Building the Kantorovich potential of six electrons on 7 sites of a Lieb lattice

A finite lattice model has six electrons, at most two per site. The sites are A (1,0), B (0,1), C (1,1), D (2,1), E (1,2), F (1,3), G (1,4):

    A
  B C D
    E
    F
    G

The Coulomb pair energy 60/r is rounded to w = 60, 42, 30, 27, 20, 19, 15 at squared distances r² = 1, 2, 4, 5, 9, 10, 16. A pair on one site has w = 120. The mean occupations are ρ = A 0.75, B 0.5, C 1.1, D 1.95, E 0.75, F 0.5, G 0.45. A plan is a mixture of configurations (lists of occupied sites) with these means, and V is the least mean repulsion of any plan. No quantum state with these occupations has less.

The pair energies are
    A   B   C   D   E   F   G
A 120  42  60  42  30  20  15
B     120  60  30  42  27  19
C         120  60  60  30  20
D             120  42  27  19
E                 120  60  30
F                     120  60
G                         120

Given any potential u on the sites, call a configuration's repulsion minus its sum of u its net energy. If c is the lowest of the 357 net energies, averaging gives V ≥ c + Σ u_i ρ_i. Start from the Hartree potential Σ_j w_ij ρ_j, rounded: u = A 298, B 270, C 393, D 400, E 325, F 246, G 186. The lowest is ACDDEG, with c = 661 − 298 − 393 − 400 − 400 − 325 − 186 = −1341, so V ≥ −1341 + 2021.25 = 680.25.

If every lowest configuration has at most k electrons in a set S, but ρ(S) > k, raising u on S by δ gains δ(ρ(S) − k), until a fuller configuration ties. Each step scans many sets for an S with a large gain. It lists the configurations that are lowest, then one that ties with them soonest and its present net energy.
1. S = BC has ρ = 1.6 but gets 1 from ACDDEG. ABCDDF has 2 there, at 677 − 298 − 270 − 393 − 400 − 400 − 246 = −1330, so δ = 11. Now u = (298, 281, 404, 400, 325, 246, 186), c = −1352, V ≥ 686.85.
2. S = BCEFG has ρ = 3.3 but gets 3 from ABCDDF, ACDDEG. BCDDEG has 4 there, at 653 − 281 − 404 − 400 − 400 − 325 − 186 = −1343, so δ = 9. Now u = (298, 290, 413, 400, 334, 255, 195), c = −1379, V ≥ 689.55.
3. S = ABCEFG has ρ = 4.05 but gets 4 from ABCDDF, ACDDEG, BCDDEG. ABCDEG has 5 there, at 571 − 298 − 290 − 413 − 400 − 334 − 195 = −1359, so δ = 20. Now u = (318, 310, 433, 400, 354, 275, 215), c = −1459, V ≥ 690.55.
4. S = CD has ρ = 3.05 but gets at most 3 from ABCDDF, ABCDEG, ACDDEG, BCDDEG. BCCDDF has 4 there, at 801 − 310 − 433 − 433 − 400 − 400 − 275 = −1450, so δ = 9. Now u = (318, 310, 442, 409, 354, 275, 215), c = −1486, V ≥ 691.
5. S = ABCE has ρ = 3.1 but gets 3 from ABCDDF, ACDDEG, BCCDDF, BCDDEG. ACCDEG has 4 there, at 698 − 318 − 442 − 442 − 409 − 354 − 215 = −1482, so δ = 4. Now u = (322, 314, 446, 409, 358, 275, 215), c = −1498, V ≥ 691.4.
6. S = EF has ρ = 1.25 but gets 1 from ABCDDF, ACCDEG, ACDDEG, BCCDDF, BCDDEG. ACDDEF has 2 there, at 722 − 322 − 446 − 409 − 409 − 358 − 275 = −1497, so δ = 1. Now u = (322, 314, 446, 409, 359, 276, 215), c = −1499, V ≥ 691.65.
7. S = ABCDE has ρ = 5.05 but gets 5 from ABCDDF, ACCDEG, ACDDEF, ACDDEG, BCCDDF, BCDDEG. ABCDDE has 6 there, at 762 − 322 − 314 − 446 − 409 − 409 − 359 = −1497, so δ = 2. Now u = (324, 316, 448, 411, 361, 276, 215), c = −1509, V ≥ 691.75.

The lowest configurations can now be mixed into ρ, and such a plan attains the bound:
probability | configuration | repulsion | sum of u
0.25 | ACDDEF | 722 | 2231
0.2 | ABCDDF | 677 | 2186
0.2 | ACDDEG | 661 | 2170
0.2 | BCDDEG | 653 | 2162
0.05 | ABCDDE | 762 | 2271
0.05 | ACCDEG | 698 | 2207
0.05 | BCCDDF | 801 | 2310
Hence V = 0.25·722 + 0.2·677 + 0.2·661 + 0.2·653 + 0.05·762 + 0.05·698 + 0.05·801 = 691.75, which is 318.94 below the mean field, ½Σ_ij w_ij ρ_i ρ_j ≈ 1010.69. Relative to that 318.94, the gap was 3.6% initially, 0.69% after step 2, 0.24% after step 4 and 0.031% after step 6.

A state with this density exceeds V by its mean net energy above c. The next configurations are ACCDEF (2 above), BCDDEF (3 above), ABCDEF (5 above), ABCDEG (5 above), CCDDEG (7 above) and ACCDDF (9 above). So any state with this density, quantum or classical, whose repulsion is at most 691.95 has at least 90% of its probability on the seven lowest ones.